Weighted Anderson clusters for a spin-½ Heisenberg strip with three sites, two pentagons and one hexagon per cell

Each cell n ∈ ℤ has spins aₙ, bₙ and cₙ of length ½ (ħ = 1), and

H = Σₙ [aₙ·bₙ + aₙ·cₙ + aₙ·bₙ₊₁ + bₙ·cₙ₊₁ + cₙ·aₙ₊₂].

Bound the ground-state energy per cell, e, by sharing each coupling among its copies in a finite cluster, equally and then optimally.

Gaps come from the printed, rounded bounds.

If the translates of K add up to H, then e is at least K's lowest level. All bounds are verified and rounded outwards. On the consecutive sites c₁, a₂, b₂, c₂, a₃, b₃, c₃ (written c₁…c₃), equal shares give

K = (1/2) (a₂·b₂ + a₃·b₃ + a₂·c₂ + a₃·c₃) + a₂·b₃ + b₂·c₃ + c₁·a₃.

The sectors of K begin at −2.380 for total spin ½ (14 multiplets), −1.581 for 3/2 (14), −0.297 for 5/2 (6) and 1.25 for 7/2 (1). So e ≥ −2.380.

On a₁…c₃, equal shares give

K = (1/3) (a₁·b₁ + a₂·b₂ + a₃·b₃ + a₁·c₁ + a₂·c₂ + a₃·c₃) + (1/2) (a₁·b₂ + a₂·b₃ + b₁·c₂ + b₂·c₃) + c₁·a₃.

The sectors of K begin at −2.107 for total spin ½ (42 multiplets), −1.683 for 3/2 (48), −1.028 for 5/2 (27), −0.062 for 7/2 (8) and 1.25 for 9/2 (1). So e ≥ −2.107.

The lowest multiplet has ⟨a₁·b₁⟩ = −0.21, ⟨a₂·b₂⟩ = −0.10 and ⟨a₃·b₃⟩ = −0.10; ⟨a₁·c₁⟩ = −0.07, ⟨a₂·c₂⟩ = −0.13 and ⟨a₃·c₃⟩ = −0.04; ⟨a₁·b₂⟩ = −0.44 and ⟨a₂·b₃⟩ = −0.70; ⟨b₁·c₂⟩ = −0.66 and ⟨b₂·c₃⟩ = −0.52. To first order, moving part of a positive coupling to a copy with a higher mean raises the level. Optimizing and rounding gives

K = 0.08 a₁·b₁ + 0.48 a₂·b₂ + 0.44 a₃·b₃ + 0.34 a₁·c₁ + 0.04 a₂·c₂ + 0.62 a₃·c₃ + 0.98 a₁·b₂ + 0.02 a₂·b₃ + 0.04 b₁·c₂ + 0.96 b₂·c₃ + c₁·a₃.

The sectors of K begin at −1.9341 for total spin ½, −1.926 for 3/2, −1.858 for 5/2, −0.508 for 7/2 and 1.25 for 9/2. So e ≥ −1.935. This cluster's −1.924 in the table below uses the shares before rounding.

Matrix-product states of bond dimension χ give e ≤ −1.144 (χ = 2), −1.299 (χ = 4), −1.391 (χ = 8), −1.450 (χ = 16), −1.503 (χ = 32) and −1.515 (χ = 48). For 10 of the 22 clusters tried, picked by their results, the table has the lower bound with equal shares, that level's total spin, and the bound with optimized shares. A gap is the distance to −1.515 as a fraction of |e| ≈ 1.515.

cluster | spins | states | equal shares | total spin | gap | optimized | gap | time
c₁…c₃ | 7 | 128 | −2.380 | ½ | 57% | −2.362 | 56% | 0.03 s
b₁…c₃ | 8 | 256 | −2.370 | 0 | 56% | −2.362 | 56% | 0.07 s
a₁…c₃ | 9 | 512 | −2.107 | ½ | 39% | −1.924 | 27% | 0.1 s
a₁…a₄ | 10 | 1024 | −1.982 | 0 | 31% | −1.880 | 24% | 0.2 s
b₁…b₄ | 10 | 1024 | −2.043 | 0 | 35% | −1.886 | 24% | 0.2 s
c₁…c₄ | 10 | 1024 | −1.921 | 0 | 27% | −1.819 | 20% | 0.1 s
b₁…c₄ | 11 | 2048 | −1.872 | ½ | 24% | −1.753 | 16% | 0.2 s
a₁…c₄ | 12 | 4096 | −1.777 | 0 | 17% | −1.721 | 14% | 0.3 s
c₁…c₅ | 13 | 8192 | −1.779 | ½ | 17% | −1.707 | 13% | 0.5 s
a₁…b₅ | 14 | 16384 | −1.781 | 0 | 18% | −1.693 | 12% | 2 s

So −1.693 ≤ e ≤ −1.515. The lower bound comes from the row a₁…b₅, by a separate certificate that is not printed.

On a₁…b₅, the rounded shares below, listed from left to right, prove e ≥ −1.694. This cluster's −1.693 in the table above uses the shares before rounding. At the optimum, some state of the lowest level gives all copies of a term one mean. The means are uncertified.

term | copies' means at equal shares | new shares | common mean at the optimum | trial state
aₙ·bₙ | −0.09, −0.45, −0.10, −0.14, −0.29 | 0.16, 0.27, 0.3, 0.26, 0.01 | −0.228 | −0.270
aₙ·cₙ | −0.54, −0.08, −0.14, −0.22 | 0.11, 0.3, 0.31, 0.28 | −0.149 | −0.133
aₙ·bₙ₊₁ | −0.28, −0.34, −0.58, −0.53 | 0.24, 0.26, 0.27, 0.23 | −0.395 | −0.333
bₙ·cₙ₊₁ | −0.65, −0.30, −0.57 | 0.35, 0.39, 0.26 | −0.459 | −0.389
cₙ·aₙ₊₂ | −0.31, −0.26, −0.57 | 0.3, 0.57, 0.13 | −0.462 | −0.390

Periodic rings have the uncertified energies per cell −1.3251 for 3 cells (above [−1.693, −1.515]), −1.4348 for 4 (above) and −1.4561 for 5 (above).

With coupling J on cₙ·aₙ₊₂, the cluster a₁…c₃ has these rounded best shares. The upper bounds use χ ≤ 16.

J | equal-share bound | shares of aₙ·bₙ | aₙ·cₙ | aₙ·bₙ₊₁ | bₙ·cₙ₊₁ | e ≥ | e ≤
0.25 | −1.590 | 0.25, 0.6, 0.15 | 0.35, 0.25, 0.4 | 0.75, 0.25 | 0.2, 0.8 | −1.483 | −1.376
0.5 | −1.751 | 0.2, 0.6, 0.2 | 0.4, 0.1, 0.5 | 0.9, 0.1 | 0.1, 0.9 | −1.611 | −1.369
1.5 | −2.473 | 0, 0.4, 0.6 | 0.3, 0, 0.7 | 0.95, 0.05 | 0, 1 | −2.264 | −1.623
2 | −2.843 | 0, 0.3, 0.7 | 0.35, 0, 0.65 | 0.95, 0.05 | 0, 1 | −2.617 | −1.885